Weighted cluster bounds for the Emery model on the CuO₃ chain

Spin-½ holes move on an infinite one-dimensional lattice with sites A, B, C and D in each cell. A is copper, and the rest oxygen. Each cell's bonds, with the far end's cell offset in brackets, are of two types:
  α (Cu–O): A–B, B–A(1)
  β (Cu–O): A–C, A–D
Coordination numbers are 4 for A, 2 for B, and 1 for C and D.

  H = −Σ_bonds t T_ij + Σ_sites [U d_i + ε n_i],

with T_ij = Σ_σ (c†_iσ c_jσ + h.c.), n_i = n_i↑ + n_i↓ and d_i = n_i↑ n_i↓. Here t = 1; U = 8, ε = 0 on A; U = 3, ε = 4 on B, C and D. There are n = 1/4 holes per site, or 1 per cell, and e is the ground-state energy per site. How well do clusters of 2 to 8 sites, and stars, bound e from below?

Bounds are rounded outwards (lower ones down, upper ones up), and levels are rounded down unless marked “about”. Unless stated otherwise, gaps and percentages come from the printed numbers.

Single bonds. Sharing each site's terms equally among its bonds writes H − μ Σ n_i, with μ = −0.8, as a sum of two-site operators h.
  α, 2 per cell (1 = A, 2 = B): h = −T_12 + 2 d_1 + 1.5 d_2 + 0.2 n_1 + 2.4 n_2. Its covalent and two ionic singlets form [[2.6, −√2, −√2], [−√2, 2.4, 0], [−√2, 0, 6.3]]. With N = 0 to 4 holes the lowest levels are 0, 1.3 − 0.1√221 ≥ −0.1867, 0.8981, 5.65 − 0.05√689 ≥ 4.3375 and 8.7.
  β, 2 per cell (1 = A, 2 = C): h = −T_12 + 2 d_1 + 3 d_2 + 0.2 n_1 + 4.8 n_2. Its covalent and two ionic singlets form [[5, −√2, −√2], [−√2, 2.4, 0], [−√2, 0, 12.6]]. The levels are 0, 2.5 − 0.1√629 ≥ −0.0080, 1.7480, 10 − 0.2√221 ≥ 7.0267 and 15.
A cell has ⟨Σ n_i⟩ = 1, so e ≥ [2 × (−0.1867) + 2 × (−0.008) − 0.8]/4 ≥ −0.2974.

Stars. Give each site its own terms, with μ = 1.5, and half of each of its bonds. Its neighbours then enter through a single orbital 2, with hopping ½√(Σt²).
  A: Σt² = 4 × 1², so h = −T_12 + 8 d_1 − 1.5 n_1, with lowest levels 0, −2, −2.5495, 1.75 − 0.25√185 ≥ −1.6504 and 5 for N = 0 to 4.
  B: Σt² = 2 × 1², so h = −√0.5 T_12 + 3 d_1 + 2.5 n_1, with lowest levels 0, 1.25 − 0.25√33 ≥ −0.1862, −0.3644, 5.25 − 0.25√129 ≥ 2.4105 and 8 for N = 0 to 4.
  C and D: Σt² = 1², so h = −0.5 T_12 + 3 d_1 + 2.5 n_1, with lowest levels 0, 1.25 − 0.25√29 ≥ −0.0963, −0.1902, 5.25 − 1.25√5 ≥ 2.4549 and 8 for N = 0 to 4.
So e ≥ [−2.5495 − 0.3644 + 2 × (−0.1902) + 1.5]/4 ≥ −0.4486.

Upper bounds come from trial states. Uncorrelated sites, filled at random so as to minimize just the on-site terms, have energy 0. A Hartree–Fock state in a doubled cell (local spins up to 0.42, hardly any net spin) gives e ≤ −0.20868. Matrix-product states of bond dimension 16, 40 and 100 give e ≤ −0.21122, −0.21126 and −0.21127. A gap is the distance from a lower bound to −0.21127, relative to the energy 0.21127 gained over the uncorrelated sites.

Anderson's clusters. Averaging a ground state over the lattice's symmetries keeps its energy and gives equivalent terms equal means. The equivalent sites are C ~ D. So if a cluster operator h has the same total coefficient, for each type of term, as one cell of H − μ Σ n_i, then 4e − μ = ⟨h⟩, which is at least the lowest level λ of h over all sectors of particle number and Sᶻ. Each bound has its own best μ, and a cluster's means refer to a mixture of the lowest states of h with the right density. The table gives the lower bound on e when each total is shared equally, and when the shares are optimized. Sites are named by position, so B1 is site B of cell 1.
row | sites | shape | bonds | largest sector | equal weights | optimized | gap | seconds
(a) | A0 B0 C0 | path | 1α 1β | 9 | −0.29057 | −0.29057 | 38% | <0.1
(b) | A0 B0 C0 D0 | star | 1α 2β | 36 | −0.29057 | −0.29057 | 38% | <0.1
(c) | A0 B0 C0 A1 | path | 2α 1β | 36 | −0.22963 | −0.22623 | 7.1% | <0.1
(d) | B0 A1 B1 C1 D1 | star | 2α 2β | 100 | −0.23252 | −0.23252 | 10% | <0.1
(e) | A0 B0 C0 D0 A1 C1 | tree | 2α 3β | 400 | −0.22354 | −0.22344 | 5.8% | 0.2
(f) | A0 B0 A1 B1 C1 D1 | tree | 3α 2β | 400 | −0.24494 | −0.22235 | 5.2% | 0.3
(g) | A0 B0 C0 D0 A1 C1 D1 | tree | 2α 4β | 1225 | −0.22250 | −0.22250 | 5.3% | 0.3
(h) | A0 B0 A1 B1 C1 D1 A2 | tree | 4α 2β | 1225 | −0.21801 | −0.21410 | 1.3% | 0.8
(i) | A0 B0 C0 D0 A1 B1 C1 D1 | tree | 3α 4β | 4900 | −0.24547 | −0.22234 | 5.2% | 4
(j) | A0 B0 C0 A1 B1 C1 D1 A2 | tree | 4α 3β | 4900 | −0.21833 | −0.21386 | 1.2% | 9
With equal weights (d), (f), (i) and (j) each lose to some smaller cluster. Optimized, (h) with 7 sites beats every equal-weight row.

Number the sites as listed, from 1. Row (c) has bonds α 12 24, β 13. Its optimized weights, at μ = −0.57, round to
  h = −1.01 T_12 − 0.99 T_24 − 2 T_13 + 4.19 d_1 + 3.81 d_4 + 3 d_2 + 6 d_3 + 4.57 n_2 + 9.14 n_3 + 0.47 n_1 + 0.1 n_4.
With 0, 1, 2, … holes the lowest levels are about 0.00, −0.336, −0.335, 2.33, 5.89, 11.80, 19.75, 30.05, 45.56. The proved minimum gives e ≥ [−0.33595 − 0.57]/4 ≥ −0.22649. A separate certificate, not shown, has less rounded coefficients, and its own minimum over all particle numbers gives −0.22623.

Row (e) has bonds α 12 25, β 13 14 56. Its optimized weights, at μ = −0.56, round to
  h = −1.01 T_12 − 0.99 T_25 − 1.37(T_13 + T_14)/2 − 0.63 T_56 + 4.25 d_1 + 3.75 d_5 + 3 d_2 + 4.01(d_3 + d_4)/2 + 1.99 d_6 + 4.56 n_2 + 6.2(n_3 + n_4)/2 + 2.92 n_6 + 0.31 n_1 + 0.25 n_5.
The levels are about 0.00, −0.332, −0.334, 1.70, 4.05, 7.32, 10.96, 15.26, 20.16, 25.42, 30.85, 37.36, 45.48. The proved minimum gives e ≥ [−0.33393 − 0.56]/4 ≥ −0.22349. A separate certificate with less rounded coefficients gives −0.22344.

Row (f) has bonds α 12 23 34, β 35 36. Its optimized weights, at μ = −0.08, round to
  h = −0.77 T_12 − T_23 − 0.23 T_34 − 2(T_35 + T_36)/2 + 2.04 d_1 + 5.96 d_3 + 2.88 d_2 + 0.12 d_4 + 6(d_5 + d_6)/2 + 3.79 n_2 + 0.29 n_4 + 8.16(n_5 + n_6)/2 + 0.18 n_1 − 0.1 n_3.
The levels are about 0.00, −0.808, −0.810, −0.54, −0.08, 1.72, 4.27, 8.56, 12.97, 19.00, 25.72, 33.39, 41.64. The proved minimum gives e ≥ [−0.80957 − 0.08]/4 ≥ −0.22240. A separate certificate with less rounded coefficients gives −0.22235.

Row (h) has bonds α 12 23 34 47, β 35 36. In its certificate, at μ = 0.39, h is the sum over rows of the coefficient times the average of the operators.
operators | equal share | mean at equal shares (uncertified) | optimized coefficient, rounded
T_ij on α bonds, total −2:
  T_12, T_47 | 1/2 | 0.45 | −0.72
  T_23, T_34 | 1/2 | 0.40 | −1.28
d_i on A, total 8:
  d_1, d_7 | 2/3 | 0.001 | 1.2
  d_3 | 1/3 | 0.01 | 6.8
n_i on A, total −0.39:
  n_1, n_7 | 2/3 | 0.82 | 0.11
  n_3 | 1/3 | 0.86 | −0.5
The terms that leave no choice add −2(T_35 + T_36)/2 + 3(d_2 + d_4)/2 + 6(d_5 + d_6)/2 + 3.61(n_2 + n_4)/2 + 7.22(n_5 + n_6)/2.
The levels are about 0.00, −1.198, −1.246, −1.246, −0.75, −0.17, 1.18, 3.27, 6.06, 9.43, 12.90, 16.92, 22.82, 29.92, 37.88. The proved minimum gives e ≥ [−1.24638 + 0.39]/4 ≥ −0.21410. Equal weights let ⟨T_12⟩ exceed ⟨T_23⟩ by 0.05, and the optimum brings both to about 0.41.

Reweighting (h) gains 0.00391, or 58% of its gap at equal weights. By the unrounded bounds of separate runs, reweighting only d_i gives 51% of that gain, only T_ij gives 19% and only n_i gives 16%. Reweighting all but d_i gives 29%, all but T_ij gives 52% and all but n_i gives 84%.

Result: −0.21386 ≤ e ≤ −0.21127, a gap of 1.2%. The lower bound comes from row (j), by a separate certificate that is not shown. The best mean-field energy found, −0.20868, is too high by 0.00259 to 0.00518.